# A lower bound from separate bonds, with squares for the couplings between them: 6 electrons in 5 orbitals of hydrogen peroxide

Hydrogen peroxide (H₂O₂, SMILES OO, with its heavy atoms numbered from the left). Bond lengths in Å: O1–O2 1.42; O2–H4 0.97. We keep 6 electrons in 5 atom-centred combinations of RHF/cc-pVDZ orbitals, and freeze the other 12. They are 1 = sp(O2→H4), 2 = s(H4), 3 = sp(O1→O2), 4 = sp(O2→O1), 5 = p(O2). Only the Coulomb integrals (pp|qq) and the larger exchange integrals (pq|pq) are kept, and the mean field of the others is included in h.

H = Σ h_pq E_pq + ½ Σ (pq|rs) (E_pq E_rs − δ_qr E_ps), where E_pq = a†_p↑ a_q↑ + a†_p↓ a_q↓. It is defined by these rounded integrals, in units of 10 millihartree, with h_pq = h_qp and (pq|rs) = (qp|rs) = (rs|pq). Any others are zero.
h11 = −430, h22 = −254, h33 = −274, h44 = −403, h55 = −375, h12 = −44, h13 = −11, h14 = −13, h23 = −7, h24 = −2, h34 = −36
(11|11) = 108, (11|22) = 56, (11|33) = 40, (11|44) = 82, (11|55) = 79, (22|22) = 77, (22|33) = 29, (22|44) = 43, (22|55) = 43, (33|33) = 94, (33|44) = 50, (33|55) = 39, (44|44) = 94, (44|55) = 76, (55|55) = 79
(14|14) = 8, (15|15) = 8, (45|45) = 5

Proved bounds are rounded outwards, the gaps between them come from the printed numbers, and a number after “at most” is rounded up. Means, estimates and other approximate numbers below are rounded one at a time, so a list of them can miss its exact total in the last digit, and one that shows as zero may just be small. The bounds and gains that are used to compare choices come from unrounded coefficients, so a proof with rounded ones can differ from them. Choices that are combined are tuned again together, so their gains do not simply add.

The aim is to bound the lowest energy E of 6 electrons from below, while solving nothing larger than two orbitals. Write E12 for E_pq with p = 1 and q = 2, n1 = E11, T12 = E12 + E21, d1 = n1 (n1 − 1)/2 for double occupation, and |X|² = X†X.

An exchange integral K = (pq|pq) contributes −½ K n_p n_q − 2K S_p·S_q + K P_pq to H, where S_p is the spin in orbital p and P_pq = (E_pq² + E_qp²)/2 moves a pair. Between fragments, count its first term as part of the Coulomb repulsion.

## Choosing the fragments

Keep together pairs of orbitals that form bonds in the Hartree–Fock state, and give each fragment the number of electrons that it has there, rounded:
A: orbitals 1 and 2, joined by h12 = −44, with two electrons
B: orbitals 3 and 4, joined by h34 = −36, with two electrons
C: orbital 5, with two electrons
Solving each bond in the mean field of the rest gives occupations near m = (1.4, 0.6, 1, 1, 2). The potential that these put on each orbital from the other fragments is (268, 158, 151.4, 282, 243.3). Measure each fragment's excess of electrons Q, and each bond's dipole D, from them:
QA = n1 + n2 − 2, QB = n3 + n4 − 2, QC = n5 − 2
DA = (n1 − n2)/2 − 0.4, DB = (n3 − n4)/2

Then, with the mean field's double counting as the constant,
H = −695 + HA + HB + HC + W − 11 T13 − 13 T14 − 7 T23 − 2 T24 − 16 S1·S4 + 8 P14 − 16 S1·S5 + 8 P15 − 10 S4·S5 + 5 P45
HA = −162 n1 − 96 n2 + 108 d1 + 77 d2 + 56 n1 n2 − 44 T12
HB = −122.6 n3 − 121 n4 + 94 d3 + 94 d4 + 50 n3 n4 − 36 T34
HC = −131.7 n5 + 79 d5
W = 47.5 QA QB + 59 QA QC − 26 QA DB + 56.25 QB QC + 23 QB DA + 32 QC DA − 34.5 QC DB − 24 DA DB

## A trial state

Each bond's lowest singlet comes from a 3 × 3 matrix. With the electrons created in the order of their orbitals, up before down, the fragments' states are close to
φA = 50|20⟩ + 38|↑↓⟩ − 38|↓↑⟩ + 20|02⟩, with ⟨HA⟩ ≈ −282.92 and ⟨DA²⟩ ≈ 0.37
φB = 37|20⟩ + 50|↑↓⟩ − 50|↓↑⟩ + 37|02⟩, with ⟨HB⟩ ≈ −246.89 and ⟨DB²⟩ ≈ 0.35
φC = |2⟩, with ⟨HC⟩ ≈ −184.40
From the unrounded means, their product Φ has an energy of about −1409.21. Mixing in a little of what the couplings do to it, in amounts that are tuned numerically with the whole of H, gives
ψ = (1 + 0.11 DA DB + 0.04 E13 + 0.06 E14 + 0.01 E23 − 0.01 E24 + 0.05 E31 + 0.03 E32 + 0.04 E41 + 0.03 E42) Φ
and summing exactly over its determinants shows that E ≤ −1410.01.

## A first bound

Each T lies between −2 and 2, so the hops between fragments contribute at least −66. Each P_pq − 2 S_p·S_q is at least −1, as its two parts act on different occupations, so the exchange contributes at least −21. W has only cross terms, and since 2xy ≥ −x² − y², it becomes a sum of squares once enough of each Q² and D² is added. What is added is subtracted from that fragment's Hamiltonian. The amounts are tuned numerically. A Q² costs nothing so long as the fragment still prefers its own number of electrons, but a D² costs its mean value, so the tuning keeps those small.

Completing squares exactly, with the last Q eliminated, confirms that
W + 56.9 QA² + 50.8 QB² + 27.5 QC² + 15.4 DA² + 18.9 DB² ≥ 0.
Subtract from each fragment's Hamiltonian all the terms that were added for it to complete squares, and also μQ, with μ = −25, which changes nothing as the Q add up to zero. Its lowest levels with each number of electrons, rounded down, are then these.

| fragment | 0 | 1 | 2 | 3 | 4 |
| --- | --- | --- | --- | --- | --- |
| A | −280.07 | −268.76 | −288.90 | −266.16 | −287.07 |
| B | −253.20 | −238.34 | −254.15 | −237.94 | −252.40 |
| C | −160.00 | −184.20 | −184.40 | none | none |

Adding the lowest of each gives E ≥ −695 − 66 − 21 − 288.9 − 254.15 − 184.4 = −1509.45.

The lower bound is at most 99.44 below the upper bound. Evaluating each nonnegative part in ψ shows where that slack lies.

| part | slack |
| --- | --- |
| the bound on the hops | 65.19 |
| the bound on the exchange | 21.01 |
| the quadratic form | 11.94 |
| fragment A, above its lowest level | 0.52 |
| fragment B, above its lowest level | 0.79 |
| fragment C, above its lowest level | 0.00 |
| rounding of the total and of the rows above | −0.01 |

## What to improve

The couplings lower the energy from Φ to ψ by only about 0.80, as they act at second order, while this bound pays for them at first order. The cure is to use squares whose large part gives zero on Φ.

For the hops, it may help to use each bond's bonding and antibonding orbitals, which are nearly full and nearly empty unless the bond is stretched. Name them after the bond, with a star for antibonding. Before normalizing, simple ones are
A = (4, 3) and A* = (3, −4) on orbitals 1 and 2, with ⟨nA*⟩ ≈ 0.02 in φA
B = (1, 1) and B* = (1, −1) on orbitals 3 and 4, with ⟨nB*⟩ ≈ 0.04 in φB
Between the normalized orbitals, the hops are
−(123/√50) T(A, B) − (7/√50) T(A, B*) − (36/√50) T(A*, B) + (26/√50) T(A*, B*)

With the best coefficients, better squares would gain this much (computed, not proved).

| better squares for | gain |
| --- | --- |
| the hops as they stand | 14.85 |
| the hops in terms of bonding and antibonding orbitals | 61.15 |
| the exchange | 17.64 |
| the dipoles | 12.07 |

Combined with the exchange and the dipoles, the two ways of treating the hops would gain about 33.85 and 90.23 in all, when tuned together. Treat the hops in terms of bonding and antibonding orbitals, the exchange and the dipoles.

Besides rounding, two things can make a proof fall short: its tuning leaves safety margins, and it doesn't split a coupling between two fragments if either unrounded part would be under a fifth of it.

## Squares for the hops that Pauli's principle blocks

A hop τ T between two nearly full orbitals p and q can hardly act. Summing over spin, |α a_p† − τ a_q†|²/α = τ T_pq + α (2 − n_p) + (τ²/α)(2 − n_q), in which both new terms nearly vanish on Φ. Between two nearly empty orbitals, use |α a_p + τ a_q|²/α in the same way. With α tuned, and rounding up,
−(123/√50) T(A, B) + 21.5(2 − nA) + 14.08(2 − nB) ≥ 0
(26/√50) T(A*, B*) + 3.84 nA* + 3.53 nB* ≥ 0

## Squares for the charge transfer

Let [Q > 0] and [Q < 0] project on too many and too few electrons in the fragment of orbital p. Removing an electron from p either starts from Q > 0 or ends at Q < 0, so, summing over spin,
|α a_p [Q > 0] + τ a_q|²/α + |α′ a_p† [Q < 0] − τ a_q†|²/α′ = τ T_pq + α n_p [Q > 0] + (τ²/α) n_q + α′ (2 − n_p) [Q < 0] + (τ²/α′)(2 − n_q).
The terms with α and α′ act only on ionized fragments, whose levels have room to come down. A hop's coefficient can be split into a part τ for each of its ends, to use the room in both fragments. With tuned values, and rounding up,
−(7/√50) T(A, B*) + 0.99 nA [QA > 0] + 0.99 nB* + 15(2 − nA) [QA < 0] + 0.07(2 − nB*) ≥ 0
−(36/√50) T(A*, B) + 4.89 nB [QB > 0] + 5.31 nA* + 28(2 − nB) [QB < 0] + 0.93(2 − nA*) ≥ 0

## Squares for the exchange

The spin S_p of one orbital in a bond turns the bond's singlet into its triplet. So does the anti-Hermitian spin current S_pq − S_qp, where S_pq = ½ a_p† σ a_q with σ the Pauli matrices. A combination Y of the two annihilates the singlet if, apart from its sign, the current's coefficient is the covalent amplitude divided by the sum of the ionic ones. Rounding that gives
Y1 = S1 − 0.54(S12 − S21)
Y4 = S4 + 0.68(S34 − S43)

The spin of a filled or empty orbital gives zero on Φ as it is, so there Y_p = S_p. For a spin S_r in another fragment, summing over components, |α Y_p + ½ τ S_r|²/α = τ S_p·S_r + α |Y_p|² + (τ²/4α) S_r², and α can grow until an excited level of p's fragment comes down to its ground state. With tuned values, and rounding up,
−16 S1·S4 + 19.1|Y1|² + 3.36 S4² ≥ 0
−16 S1·S5 + 8.42|Y1|² + 7.61 S5² ≥ 0
−10 S4·S5 + 5.41|Y4|² + 4.63 S5² ≥ 0

Removing a pair from orbital p, with b_p = a_p↓ a_p↑, either starts from Q > 0 in its fragment or ends at Q < −1. With brackets for the projectors on these, and e_p = 1 − n_p + d_p for an empty orbital, the squares |α b_p [Q > 0] + τ b_q|²/α + |α′ b_p† [Q < −1] + τ b_q†|²/α′ give, after rounding up,
8 P14 + 13.6 d1 [QA > 0] + 4.71 d4 + 59 e1 [QA < −1] + 1.09 e4 ≥ 0
8 P15 + 7.5 e5 [QC < −1] + 8.54 e1 ≥ 0
5 P45 + 9.39 e5 [QC < −1] + 2.67 e4 ≥ 0

## Squares for the dispersion

Give half of each product of two dipoles to each of its bonds. The terms of W with a dipole are then Σ D V, where the fields are
VA = 23 QB + 32 QC − 12 DB
VB = −26 QA − 34.5 QC − 12 DA
D doesn't vanish on a bond's state φ, but the anti-Hermitian current E_pq − E_qp excites φ in nearly the same way. So R = D + y (E_pq − E_qp) nearly annihilates it, when y minimizes the length of Rφ:
RA = DA − 0.4(E12 − E21), with ⟨|RA|²⟩ ≈ 0.005 in φA
RB = DB − 0.37(E34 − E43), with ⟨|RB|²⟩ ≈ 0.000 in φB
The current drops out of the cross term of the square w |R + V/2w|² = w |R|² + D V + V²/4w, because it commutes with V. That replaces D V by −V²/4w, a polarization energy, and subtracts w |R|² from the bond's Hamiltonian. So w can grow until that brings one of the bond's other levels down to φ. Tuning all the coefficients together gives w = 29.9 for A and w = 45.6 for B. What is left of W is its terms with two Q, which we call W′.

## The improved bound

Completing squares exactly, with the last Q eliminated, confirms that
W′ − VA²/119.6 − VB²/182.4 + 32.4 QA² + 27.2 QB² + 39.9 QC² + 2.5 DA² + 3.8 DB² ≥ 0.
Subtract from each fragment's Hamiltonian all the terms that were added for it to complete squares, and also μQ, with μ = −3, which changes nothing as the Q add up to zero. Its lowest levels with each number of electrons, rounded down, are then these.

| fragment | 0 | 1 | 2 | 3 | 4 |
| --- | --- | --- | --- | --- | --- |
| A | −283.19 | −283.64 | −287.51 | −287.25 | −269.67 |
| B | −202.86 | −250.05 | −252.61 | −252.61 | −225.53 |
| C | −182.49 | −183.78 | −184.40 | none | none |

Adding the lowest of each gives E ≥ −695 − 287.51 − 252.61 − 184.4 = −1419.52.

The lower bound is at most 9.51 below the upper bound. Evaluating each nonnegative part in ψ shows where that slack lies.

| part | slack |
| --- | --- |
| the squares for T(A, B) | 1.06 |
| the squares for T(A, B*) | 0.17 |
| the squares for T(A*, B) | 1.26 |
| the squares for T(A*, B*) | 0.24 |
| the squares for S1·S4 | 1.64 |
| the squares for P14 | 1.07 |
| the squares for S1·S5 | 0.00 |
| the squares for P15 | 0.59 |
| the squares for S4·S5 | 0.01 |
| the squares for P45 | 0.47 |
| the square with RA | 0.32 |
| the square with RB | 0.08 |
| the quadratic form | 1.57 |
| fragment A, above its lowest level | 0.65 |
| fragment B, above its lowest level | 0.37 |
| fragment C, above its lowest level | 0.00 |
| rounding of the total and of the rows above | 0.01 |

## Result

So −1419.52 ≤ E ≤ −1410.01 is proved for this Hamiltonian. The window is 9.51 wide (about 95 millihartree). Diagonalizing in floating point gives E ≈ −1410.26, which isn't part of the proof.

# The same method for 6 electrons in 5 orbitals of hydrogen peroxide with its O2–H4 bond stretched to 1.25 Å

Hydrogen peroxide (H₂O₂, SMILES OO, with its heavy atoms numbered from the left), with its O2–H4 bond stretched from 0.97 to 1.25 Å. Bond lengths in Å: O1–O2 1.42. We keep 6 electrons in 5 atom-centred combinations of RHF/cc-pVDZ orbitals, and freeze the other 12. They are 1 = sp(O2→H4), 2 = s(H4), 3 = sp(O1→O2), 4 = sp(O2→O1), 5 = p(O2). Only the Coulomb integrals (pp|qq) and the larger exchange integrals (pq|pq) are kept, and the mean field of the others is included in h. Off-diagonal elements of h that are smaller than 20 millihartree are dropped.

H = Σ h_pq E_pq + ½ Σ (pq|rs) (E_pq E_rs − δ_qr E_ps), where E_pq = a†_p↑ a_q↑ + a†_p↓ a_q↓. It is defined by these rounded integrals, in units of 10 millihartree, with h_pq = h_qp and (pq|rs) = (qp|rs) = (rs|pq). Any others are zero.
h11 = −398, h22 = −230, h33 = −272, h44 = −395, h55 = −367, h12 = −26, h13 = −8, h14 = −10, h23 = −5, h34 = −36
(11|11) = 96, (11|22) = 46, (11|33) = 40, (11|44) = 80, (11|55) = 76, (22|22) = 74, (22|33) = 26, (22|44) = 37, (22|55) = 37, (33|33) = 94, (33|44) = 50, (33|55) = 39, (44|44) = 95, (44|55) = 76, (55|55) = 80
(14|14) = 7, (15|15) = 6, (45|45) = 6

The aim is to bound the lowest energy E of 6 electrons from below, while solving nothing larger than two orbitals.

## Choosing the fragments

Keep together pairs of orbitals that form bonds in the Hartree–Fock state, and give each fragment the number of electrons that it has there, rounded:
A: orbitals 1 and 2, joined by h12 = −26, with two electrons
B: orbitals 3 and 4, joined by h34 = −36, with two electrons
C: orbital 5, with two electrons
Solving each bond in the mean field of the rest gives occupations near m = (1.3, 0.7, 1, 1, 2). The potential that these put on each orbital from the other fragments is (262.5, 137, 148.2, 271.35, 232.8). Measure each fragment's excess of electrons Q, and each bond's dipole D, from them:
QA = n1 + n2 − 2, QB = n3 + n4 − 2, QC = n5 − 2
DA = (n1 − n2)/2 − 0.3, DB = (n3 − n4)/2

Then, with the mean field's double counting as the constant,
H = −661.15 + HA + HB + HC + W − 8 T13 − 10 T14 − 5 T23 − 14 S1·S4 + 7 P14 − 12 S1·S5 + 6 P15 − 12 S4·S5 + 6 P45
HA = −135.5 n1 − 93 n2 + 96 d1 + 74 d2 + 46 n1 n2 − 26 T12
HB = −123.8 n3 − 123.65 n4 + 94 d3 + 95 d4 + 50 n3 n4 − 36 T34
HC = −134.2 n5 + 80 d5
W = 44.875 QA QB + 55 QA QC − 23.75 QA DB + 56 QB QC + 26.75 QB DA + 36 QC DA − 34 QC DB − 25.5 DA DB

## A trial state

Each bond's lowest singlet comes from a 3 × 3 matrix. With the electrons created in the order of their orbitals, up before down, the fragments' states are close to
φA = 50|20⟩ + 46|↑↓⟩ − 46|↓↑⟩ + 22|02⟩, with ⟨HA⟩ ≈ −222.91 and ⟨DA²⟩ ≈ 0.34
φB = 37|20⟩ + 50|↑↓⟩ − 50|↓↑⟩ + 37|02⟩, with ⟨HB⟩ ≈ −250.56 and ⟨DB²⟩ ≈ 0.35
φC = |2⟩, with ⟨HC⟩ ≈ −188.40
From the unrounded means, their product Φ has an energy of about −1323.02. Mixing in a little of what the couplings do to it, in amounts that are tuned numerically with the whole of H, gives
ψ = (1 + 0.13 DA DB + 0.06 E13 + 0.1 E14 + 0.02 E23 + 0.03 E31 + 0.03 E32 + 0.02 E41) Φ
and summing exactly over its determinants shows that E ≤ −1324.12.

## A first bound

Each T lies between −2 and 2, so the hops between fragments contribute at least −46. Each P_pq − 2 S_p·S_q is at least −1, as its two parts act on different occupations, so the exchange contributes at least −19.

Completing squares exactly, with the last Q eliminated, confirms that
W + 43.6 QA² + 49.8 QB² + 29 QC² + 22.3 DA² + 16.8 DB² ≥ 0.
Subtract from each fragment's Hamiltonian all the terms that were added for it to complete squares, and also μQ, with μ = −25, which changes nothing as the Q add up to zero. Its lowest levels with each number of electrons, rounded down, are then these.

| fragment | 0 | 1 | 2 | 3 | 4 |
| --- | --- | --- | --- | --- | --- |
| A | −226.41 | −220.24 | −231.07 | −218.18 | −229.41 |
| B | −249.20 | −238.73 | −256.93 | −241.68 | −255.10 |
| C | −166.00 | −188.20 | −188.40 | none | none |

Adding the lowest of each gives E ≥ −661.15 − 46 − 19 − 231.07 − 256.93 − 188.4 = −1402.55.

The lower bound is at most 78.43 below the upper bound.

| part | slack |
| --- | --- |
| the bound on the hops | 44.80 |
| the bound on the exchange | 19.00 |
| the quadratic form | 12.98 |
| fragment A, above its lowest level | 0.91 |
| fragment B, above its lowest level | 0.73 |
| fragment C, above its lowest level | 0.00 |
| rounding of the total and of the rows above | 0.01 |

## What to improve

The couplings lower the energy from Φ to ψ by only about 1.10, as they act at second order, while this bound pays for them at first order.

For the hops, it may help to use each bond's bonding and antibonding orbitals, which are nearly full and nearly empty unless the bond is stretched. Before normalizing, simple ones are
A = (4, 3) and A* = (3, −4) on orbitals 1 and 2, with ⟨nA*⟩ ≈ 0.04 in φA
B = (1, 1) and B* = (1, −1) on orbitals 3 and 4, with ⟨nB*⟩ ≈ 0.04 in φB
Between the normalized orbitals, the hops are
−(87/√50) T(A, B) − (7/√50) T(A, B*) − (34/√50) T(A*, B) + (26/√50) T(A*, B*)

With the best coefficients, better squares would gain this much (computed, not proved).

| better squares for | gain |
| --- | --- |
| the hops as they stand | 10.07 |
| the hops in terms of bonding and antibonding orbitals | 40.42 |
| the exchange | 14.23 |
| the dipoles | 12.98 |

Combined with the exchange and the dipoles, the two ways of treating the hops would gain about 28.66 and 60.78 in all, when tuned together. Treat the hops in terms of bonding and antibonding orbitals, the exchange and the dipoles.

## Squares for the hops that Pauli's principle blocks

With α tuned, and rounding up,
−(87/√50) T(A, B) + 11.65(2 − nA) + 13(2 − nB) ≥ 0
(26/√50) T(A*, B*) + 3.12 nA* + 4.34 nB* ≥ 0

## Squares for the charge transfer

With tuned values, and rounding up,
−(7/√50) T(A, B*) + 0.82 nA [QA > 0] + 1.2 nB* + 12(2 − nA) [QA < 0] + 0.09(2 − nB*) ≥ 0
−(34/√50) T(A*, B) + 5.16 nB [QB > 0] + 4.49 nA* + 17(2 − nB) [QB < 0] + 1.36(2 − nA*) ≥ 0

## Squares for the exchange

The spin S_p of one orbital in a bond turns the bond's singlet into its triplet. So does the anti-Hermitian spin current S_pq − S_qp, where S_pq = ½ a_p† σ a_q with σ the Pauli matrices. A combination Y of the two annihilates the singlet if, apart from its sign, the current's coefficient is the covalent amplitude divided by the sum of the ionic ones. Rounding that gives
Y1 = S1 − 0.64(S12 − S21)
Y4 = S4 + 0.68(S34 − S43)

With tuned values, and rounding up,
−14 S1·S4 + 9.46|Y4|² + 5.18 S1² ≥ 0
−12 S1·S5 + 7.44|Y1|² + 4.84 S5² ≥ 0
−12 S4·S5 + 8.47|Y4|² + 4.26 S5² ≥ 0

Removing a pair from orbital p, with b_p = a_p↓ a_p↑, either starts from Q > 0 in its fragment or ends at Q < −1. With brackets for the projectors on these, and e_p = 1 − n_p + d_p for an empty orbital, the squares |α b_p [Q > 0] + τ b_q|²/α + |α′ b_p† [Q < −1] + τ b_q†|²/α′ give
3 P14 + 3.31 d1 [QA > 0] + 2.72 d4 + 24 e1 [QA < −1] + 0.38 e4 ≥ 0
4 P14 + 5.03 d4 [QB > 0] + 3.19 d1 + 30 e4 [QB < −1] + 0.54 e1 ≥ 0
6 P15 + 4.44 e5 [QC < −1] + 8.11 e1 ≥ 0
3 P45 + 2.03 d4 [QB > 0] + 4.44 d5 + 30 e4 [QB < −1] + 0.3 e5 ≥ 0
3 P45 + 5.6 e5 [QC < −1] + 1.61 e4 ≥ 0

## Squares for the dispersion

The terms of W with a dipole are then Σ D V, where the fields are
VA = 26.75 QB + 36 QC − 12.75 DB
VB = −23.75 QA − 34 QC − 12.75 DA
D doesn't vanish on a bond's state φ, but the anti-Hermitian current E_pq − E_qp excites φ in nearly the same way. So R = D + y (E_pq − E_qp) nearly annihilates it, when y minimizes the length of Rφ:
RA = DA − 0.36(E12 − E21), with ⟨|RA|²⟩ ≈ 0.007 in φA
RB = DB − 0.37(E34 − E43), with ⟨|RB|²⟩ ≈ 0.000 in φB
Tuning all the coefficients together gives w = 29.4 for A and w = 45.7 for B.

## The improved bound

Completing squares exactly, with the last Q eliminated, confirms that
W′ − VA²/117.6 − VB²/182.8 + 30 QA² + 26.4 QB² + 39.1 QC² + 3.6 DA² + 8.3 DB² ≥ 0.
Subtract from each fragment's Hamiltonian all the terms that were added for it to complete squares, and also μQ, with μ = −12, which changes nothing as the Q add up to zero. Its lowest levels with each number of electrons, rounded down, are then these.

| fragment | 0 | 1 | 2 | 3 | 4 |
| --- | --- | --- | --- | --- | --- |
| A | −229.64 | −231.92 | −233.31 | −233.27 | −225.33 |
| B | −251.77 | −253.34 | −255.38 | −255.35 | −218.68 |
| C | −190.74 | −192.13 | −192.84 | none | none |

Adding the lowest of each gives E ≥ −661.15 − 233.31 − 255.38 − 192.84 = −1342.68.

The lower bound is at most 18.56 below the upper bound.

| part | slack |
| --- | --- |
| the squares for T(A, B) | 1.06 |
| the squares for T(A, B*) | 0.19 |
| the squares for T(A*, B) | 1.97 |
| the squares for T(A*, B*) | 0.35 |
| the squares for S1·S4 | 2.29 |
| the squares for P14 | 1.72 |
| the squares for S1·S5 | 0.01 |
| the squares for P15 | 0.55 |
| the squares for S4·S5 | 0.01 |
| the squares for P45 | 4.73 |
| the square with RA | 0.42 |
| the square with RB | 0.08 |
| the quadratic form | 3.37 |
| fragment A, above its lowest level | 1.62 |
| fragment B, above its lowest level | 0.20 |
| fragment C, above its lowest level | 0.00 |
| rounding of the total and of the rows above | −0.01 |

## Result

So −1342.68 ≤ E ≤ −1324.12 is proved for this Hamiltonian. The window is 18.56 wide (about 186 millihartree). Diagonalizing in floating point gives E ≈ −1324.40, which isn't part of the proof.

# The same method for 6 electrons in 5 orbitals of hydrogen peroxide with its O2–H4 bond stretched to 1.65 Å

Hydrogen peroxide (H₂O₂, SMILES OO, with its heavy atoms numbered from the left), with its O2–H4 bond stretched from 0.97 to 1.65 Å. Bond lengths in Å: O1–O2 1.42. We keep 6 electrons in 5 atom-centred combinations of RHF/cc-pVDZ orbitals, and freeze the other 12. They are 1 = p(O2→H4), 2 = s(H4), 3 = sp(O1→O2), 4 = sp(O2→O1), 5 = pz(O2). Only the Coulomb integrals (pp|qq) and the larger exchange integrals (pq|pq) are kept, and the mean field of the others is included in h.

H = Σ h_pq E_pq + ½ Σ (pq|rs) (E_pq E_rs − δ_qr E_ps), where E_pq = a†_p↑ a_q↑ + a†_p↓ a_q↓. It is defined by these rounded integrals, in units of 10 millihartree, with h_pq = h_qp and (pq|rs) = (qp|rs) = (rs|pq). Any others are zero.
h11 = −367, h22 = −199, h33 = −270, h44 = −387, h55 = −359, h12 = −13, h13 = −5, h14 = −6, h23 = −3, h34 = −37
(11|11) = 84, (11|22) = 35, (11|33) = 40, (11|44) = 77, (11|55) = 73, (22|22) = 69, (22|33) = 23, (22|44) = 30, (22|55) = 30, (33|33) = 94, (33|44) = 50, (33|55) = 40, (44|44) = 95, (44|55) = 77, (55|55) = 80
(14|14) = 6, (15|15) = 5, (45|45) = 6

The aim is to bound the lowest energy E of 6 electrons from below, while solving nothing larger than two orbitals.

## Choosing the fragments

Keep together pairs of orbitals that form bonds in the Hartree–Fock state, and give each fragment the number of electrons that it has there, rounded:
A: orbitals 1 and 2, joined by h12 = −13, with two electrons
B: orbitals 3 and 4, joined by h34 = −37, with two electrons
C: orbital 5, with two electrons
Solving each bond in the mean field of the rest gives occupations near m = (1.1, 0.9, 1, 1, 2). The potential that these put on each orbital from the other fragments is (255, 113, 144.7, 256.4, 218.55). Measure each fragment's excess of electrons Q, and each bond's dipole D, from them:
QA = n1 + n2 − 2, QB = n3 + n4 − 2, QC = n5 − 2
DA = (n1 − n2)/2 − 0.1, DB = (n3 − n4)/2

Then, with the mean field's double counting as the constant,
H = −610.2 + HA + HB + HC + W − 5 T13 − 6 T14 − 3 T23 − 12 S1·S4 + 6 P14 − 10 S1·S5 + 5 P15 − 12 S4·S5 + 6 P45
HA = −112 n1 − 86 n2 + 84 d1 + 69 d2 + 35 n1 n2 − 13 T12
HB = −125.3 n3 − 130.6 n4 + 94 d3 + 95 d4 + 50 n3 n4 − 37 T34
HC = −140.45 n5 + 80 d5
W = 41.75 QA QB + 50.25 QA QC − 20.5 QA DB + 57 QB QC + 30.5 QB DA + 40.5 QC DA − 34 QC DB − 27 DA DB

## A trial state

Each bond's lowest singlet comes from a 3 × 3 matrix. With the electrons created in the order of their orbitals, up before down, the fragments' states are close to
φA = 35|20⟩ + 50|↑↓⟩ − 50|↓↑⟩ + 18|02⟩, with ⟨HA⟩ ≈ −176.77 and ⟨DA²⟩ ≈ 0.22
φB = 36|20⟩ + 50|↑↓⟩ − 50|↓↑⟩ + 39|02⟩, with ⟨HB⟩ ≈ −261.00 and ⟨DB²⟩ ≈ 0.36
φC = |2⟩, with ⟨HC⟩ ≈ −200.90
From the unrounded means, their product Φ has an energy of about −1248.84. Mixing in a little of what the couplings do to it, in amounts that are tuned numerically with the whole of H, gives
ψ = (1 + 0.15 DA DB + 0.05 E13 + 0.1 E14 + 0.02 E23 + 0.02 E31 + 0.02 E32) Φ
and summing exactly over its determinants shows that E ≤ −1249.73.

## A first bound

Each T lies between −2 and 2, so the hops between fragments contribute at least −28. Each P_pq − 2 S_p·S_q is at least −1, as its two parts act on different occupations, so the exchange contributes at least −17.

Completing squares exactly, with the last Q eliminated, confirms that
W + 33 QA² + 48.7 QB² + 34.3 QC² + 28.1 DA² + 16.5 DB² ≥ 0.
Subtract from each fragment's Hamiltonian all the terms that were added for it to complete squares, and also μQ, with μ = −26, which changes nothing as the Q add up to zero. Its lowest levels with each number of electrons, rounded down, are then these.

| fragment | 0 | 1 | 2 | 3 | 4 |
| --- | --- | --- | --- | --- | --- |
| A | −184.29 | −181.83 | −185.29 | −178.09 | −183.29 |
| B | −246.80 | −243.87 | −267.32 | −253.24 | −265.60 |
| C | −189.20 | −200.75 | −200.90 | none | none |

Adding the lowest of each gives E ≥ −610.2 − 28 − 17 − 185.29 − 267.32 − 200.9 = −1308.71.

The lower bound is at most 58.98 below the upper bound.

| part | slack |
| --- | --- |
| the bound on the hops | 27.00 |
| the bound on the exchange | 17.00 |
| the quadratic form | 11.75 |
| fragment A, above its lowest level | 2.51 |
| fragment B, above its lowest level | 0.72 |
| fragment C, above its lowest level | 0.00 |

## What to improve

The couplings lower the energy from Φ to ψ by only about 0.89, as they act at second order, while this bound pays for them at first order.

For the hops, it may help to use each bond's bonding and antibonding orbitals, which are nearly full and nearly empty unless the bond is stretched. Before normalizing, simple ones are
A = (4, 3) and A* = (3, −4) on orbitals 1 and 2, with ⟨nA*⟩ ≈ 0.18 in φA
B = (1, 1) and B* = (1, −1) on orbitals 3 and 4, with ⟨nB*⟩ ≈ 0.04 in φB
Between the normalized orbitals, the hops are
−(53/√50) T(A, B) − (5/√50) T(A, B*) − (21/√50) T(A*, B) + (15/√50) T(A*, B*)

With the best coefficients, better squares would gain this much (computed, not proved).

| better squares for | gain |
| --- | --- |
| the hops as they stand | 9.66 |
| the hops in terms of bonding and antibonding orbitals | 24.57 |
| the exchange | 11.76 |
| the dipoles | 10.36 |

Combined with the exchange and the dipoles, the two ways of treating the hops would gain about 26.34 and 44.05 in all, when tuned together. Treat the hops in terms of bonding and antibonding orbitals, the exchange and the dipoles.

## Squares for the hops that Pauli's principle blocks

With α tuned, and rounding up,
−(53/√50) T(A, B) + 4.23(2 − nA) + 13.3(2 − nB) ≥ 0
(15/√50) T(A*, B*) + 1.22 nA* + 3.7 nB* ≥ 0

Bond A doesn't fit that premise well: 2 − nA and nA* both have a mean of about 0.18 in Φ, so its terms don't nearly vanish, and its squares, though still valid, can leave more slack.

## Squares for the charge transfer

With tuned values, and rounding up,
−(4/√50) T(A, B*) + 0.34 nA [QA > 0] + 0.95 nB* + 7.9(2 − nA) [QA < 0] + 0.05(2 − nB*) ≥ 0
−(1/√50) T(A, B*) + 0.32 nB* [QB > 0] + 0.07 nA + 0.68(2 − nB*) [QB < 0] + 0.03(2 − nA) ≥ 0
−(21/√50) T(A*, B) + 4.47 nB [QB > 0] + 1.98 nA* + 15(2 − nB) [QB < 0] + 0.59(2 − nA*) ≥ 0

## Squares for the exchange

The spin S_p of one orbital in a bond turns the bond's singlet into its triplet. So does the anti-Hermitian spin current S_pq − S_qp, where S_pq = ½ a_p† σ a_q with σ the Pauli matrices. A combination Y of the two annihilates the singlet if, apart from its sign, the current's coefficient is the covalent amplitude divided by the sum of the ionic ones. Rounding that gives
Y4 = S4 + 0.67(S34 − S43)

With tuned values, and rounding up,
−12 S1·S4 + 10.3|Y4|² + 3.5 S1² ≥ 0
−10 S1·S5 + 4.35 S5² + 5.75 S1² ≥ 0
−12 S4·S5 + 11.9|Y4|² + 3.03 S5² ≥ 0

Removing a pair from orbital p, with b_p = a_p↓ a_p↑, either starts from Q > 0 in its fragment or ends at Q < −1. With brackets for the projectors on these, and e_p = 1 − n_p + d_p for an empty orbital, the squares |α b_p [Q > 0] + τ b_q|²/α + |α′ b_p† [Q < −1] + τ b_q†|²/α′ give
6 P14 + 10.5 d4 [QB > 0] + 3.43 d1 + 61 e4 [QB < −1] + 0.6 e1 ≥ 0
5 P15 + 3.47 e5 [QC < −1] + 7.21 e1 ≥ 0
6 P45 + 6.86 e5 [QC < −1] + 5.25 e4 ≥ 0

## Squares for the dispersion

The terms of W with a dipole are then Σ D V, where the fields are
VA = 30.5 QB + 40.5 QC − 13.5 DB
VB = −20.5 QA − 34 QC − 13.5 DA
D doesn't vanish on a bond's state φ, but the anti-Hermitian current E_pq − E_qp excites φ in nearly the same way. So R = D + y (E_pq − E_qp) nearly annihilates it, when y minimizes the length of Rφ:
RA = DA − 0.26(E12 − E21), with ⟨|RA|²⟩ ≈ 0.011 in φA
RB = DB − 0.37(E34 − E43), with ⟨|RB|²⟩ ≈ 0.001 in φB
Tuning all the coefficients together gives w = 35.8 for A and w = 44.6 for B.

## The improved bound

Completing squares exactly, with the last Q eliminated, confirms that
W′ − VA²/143.2 − VB²/178.4 + 25.9 QA² + 27.2 QB² + 39.8 QC² + 3.6 DA² + 7.3 DB² ≥ 0.
Subtract from each fragment's Hamiltonian all the terms that were added for it to complete squares, and also μQ, with μ = −15, which changes nothing as the Q add up to zero. Its lowest levels with each number of electrons, rounded down, are then these.

| fragment | 0 | 1 | 2 | 3 | 4 |
| --- | --- | --- | --- | --- | --- |
| A | −167.31 | −188.08 | −188.48 | −188.34 | −187.65 |
| B | −263.11 | −264.28 | −265.55 | −265.16 | −230.98 |
| C | −199.53 | −200.79 | −200.90 | none | none |

Adding the lowest of each gives E ≥ −610.2 − 188.48 − 265.55 − 200.9 = −1265.13.

The lower bound is at most 15.40 below the upper bound.

| part | slack |
| --- | --- |
| the squares for T(A, B) | 1.11 |
| the squares for T(A, B*) | 0.25 |
| the squares for T(A*, B) | 0.97 |
| the squares for T(A*, B*) | 0.38 |
| the squares for S1·S4 | 2.01 |
| the squares for P14 | 0.68 |
| the squares for S1·S5 | 3.27 |
| the squares for P15 | 0.36 |
| the squares for S4·S5 | 0.02 |
| the squares for P45 | 0.90 |
| the square with RA | 0.60 |
| the square with RB | 0.10 |
| the quadratic form | 2.75 |
| fragment A, above its lowest level | 1.66 |
| fragment B, above its lowest level | 0.34 |
| fragment C, above its lowest level | 0.00 |

## Result

So −1265.13 ≤ E ≤ −1249.73 is proved for this Hamiltonian. The window is 15.40 wide (about 154 millihartree). Diagonalizing in floating point gives E ≈ −1250.02, which isn't part of the proof.